Exact dimer ground states of the spin-(½, ½, 3/2, 3/2) orthogonal-dimer chain

Each cell n ∈ ℤ has spins aₙ, bₙ, cₙ and dₙ of lengths ½, ½, 3/2 and 3/2 (ħ = 1), in that order. With Tₙ = aₙ + bₙ and Uₙ = cₙ + dₙ,

H = D + λV, D = Σₙ [0.5 Tₙ² + 0.5 Uₙ²], V = Σₙ [dₙ·Tₙ₊₁ + cₙ·Tₙ].

Singlets on these dimers have energy 0. Bracket the range −λ₋ ≤ λ ≤ λ₊ in which no state is lower.

Bounds are rounded outwards (lower ones down, upper ones up), but values after ≈ are rounded to the nearest. Percentages come from the printed bounds.

If C is a spin, or a sum of spins, outside a dimer of total spin T, and has length at most ℓ, then −r T²/2 ≤ C·T ≤ ℓ T²/2, with r = 1 for ℓ = ½ and ℓ + 1 otherwise, the triplet being the worst case. H ≥ 0 as long as each dimer's term in D pays for its terms in λV.

For λ > 0, the terms of V, grouped by dimer, obey (dₙ₋₁ + cₙ)·Tₙ ≥ −4 Tₙ²/2, so λ₊ ≥ 1/4. H is also the sum of the translates of

0.5 T₂² + 0.5 U₁² + λ[d₁·T₂ + c₂·T₂],

which on c₁…c₂ first turns negative at |λ| = 0.3240 for total spin ½, 0.4597 for 3/2, 0.8523 for 5/2 and 1.6111 for 7/2 (and no sooner for any other), so λ₊ ≥ 0.324.

Any state with ⟨λV⟩ < 0 wins once |λ| > ⟨D⟩/|⟨V⟩|. Trial states that gained little or nothing are left out. As a product state that repeats every two cells, couple a₁ with b₁ to a singlet, so that ⟨a₁·b₁⟩ = −3/4; couple c₁ + a₂ (spin 2) with d₁ to total spin ½, pointing up, so that ⟨c₁·d₁⟩ = −27/8, ⟨d₁·a₂⟩ = −9/8, ⟨cᶻ₁⟩ = 3/4, ⟨aᶻ₂⟩ = 1/4 and ⟨dᶻ₁⟩ = −1/2; couple b₂ + d₂ (spin 2) with c₂ to total spin ½, pointing up, so that ⟨b₂·c₂⟩ = −9/8, ⟨c₂·d₂⟩ = −27/8, ⟨bᶻ₂⟩ = 1/4, ⟨dᶻ₂⟩ = 3/4 and ⟨cᶻ₂⟩ = −1/2. Per cell this has ⟨D⟩ = 25/32 and ⟨V⟩ = −5/4, so λ₊ ≤ 5/8 ≈ 0.6250. The best state of a finite run, with singlets elsewhere, gives λ₊ ≤ 0.5047 on c₁…d₂ (total spin 1). Matrix-product states of bond dimension χ give λ₊ ≤ 1.5524/3.4805 ≤ 0.4461 (χ = 4), 1.4479/3.3889 ≤ 0.4273 (χ = 8) and 1.4362/3.3754 ≤ 0.4255 (χ = 16). Sharing each term among its copies in a cluster, equally or optimally, gives these lower bounds on λ₊:

best cluster tried of each length | equal shares | optimized | short of 0.4255 by | time
c₁…c₂ | 0.324 | 0.324 | 24% | 0.02 s
c₁…d₂ | 0.4019 | 0.4019 | 5.5% | 0.04 s
a₁…c₂ | 0.272 | 0.4019 | 5.5% | 0.05 s
d₁…c₃ | 0.339 | 0.4019 | 5.5% | 0.6 s
a₁…a₃ | 0.325 | 0.4019 | 5.5% | 3 s

So 0.4019 ≤ λ₊ ≤ 0.4255. The lower bound comes from the row c₁…d₂, and the upper from the state with χ = 16, by separate certificates that are not printed.

For λ < 0, the terms of −V, grouped by dimer, obey −(dₙ₋₁ + cₙ)·Tₙ ≥ −3 Tₙ²/2, so λ₋ ≥ 1/3. H is also the sum of the translates of

0.5 T₂² + 0.5 U₁² + λ[d₁·T₂ + c₂·T₂],

which on c₁…c₂ first turns negative at |λ| = 1.0656 for total spin 3/2, 0.4585 for 5/2, 0.8286 for 7/2 and 1.4668 for 9/2 (and no sooner for any other), so λ₋ ≥ 0.458.

As a product state that repeats every two cells, point a₁, b₁, c₁, d₂ up and d₁, a₂, b₂, c₂ down. Per cell this has ⟨D⟩ = 5/2 and ⟨V⟩ = 3, so λ₋ ≤ 5/6 ≈ 0.8333. Finite runs give λ₋ ≤ 0.6015 on c₁…d₂ (total spin 1). Matrix-product states give λ₋ ≤ 1.4392/2.6444 ≤ 0.5443 (χ = 4), 1.3516/2.5526 ≤ 0.5295 (χ = 8), 1.3437/2.5464 ≤ 0.5277 (χ = 16) and 1.3417/2.5473 ≤ 0.5268 (χ = 32). Clusters give these lower bounds on λ₋:

best cluster tried of each length | equal shares | optimized | short of 0.5268 by | time
c₁…c₂ | 0.458 | 0.458 | 13% | 0.03 s
c₁…d₂ | 0.497 | 0.497 | 5.7% | 0.06 s
b₁…d₂ | 0.497 | 0.497 | 5.7% | 0.1 s
b₁…a₃ | 0.497 | 0.497 | 5.7% | 0.3 s
a₁…a₃ | 0.393 | 0.497 | 5.7% | 3 s

So 0.497 ≤ λ₋ ≤ 0.5268. The lower bound comes from the row c₁…d₂, and the upper from the state with χ = 32, by separate certificates that are not printed.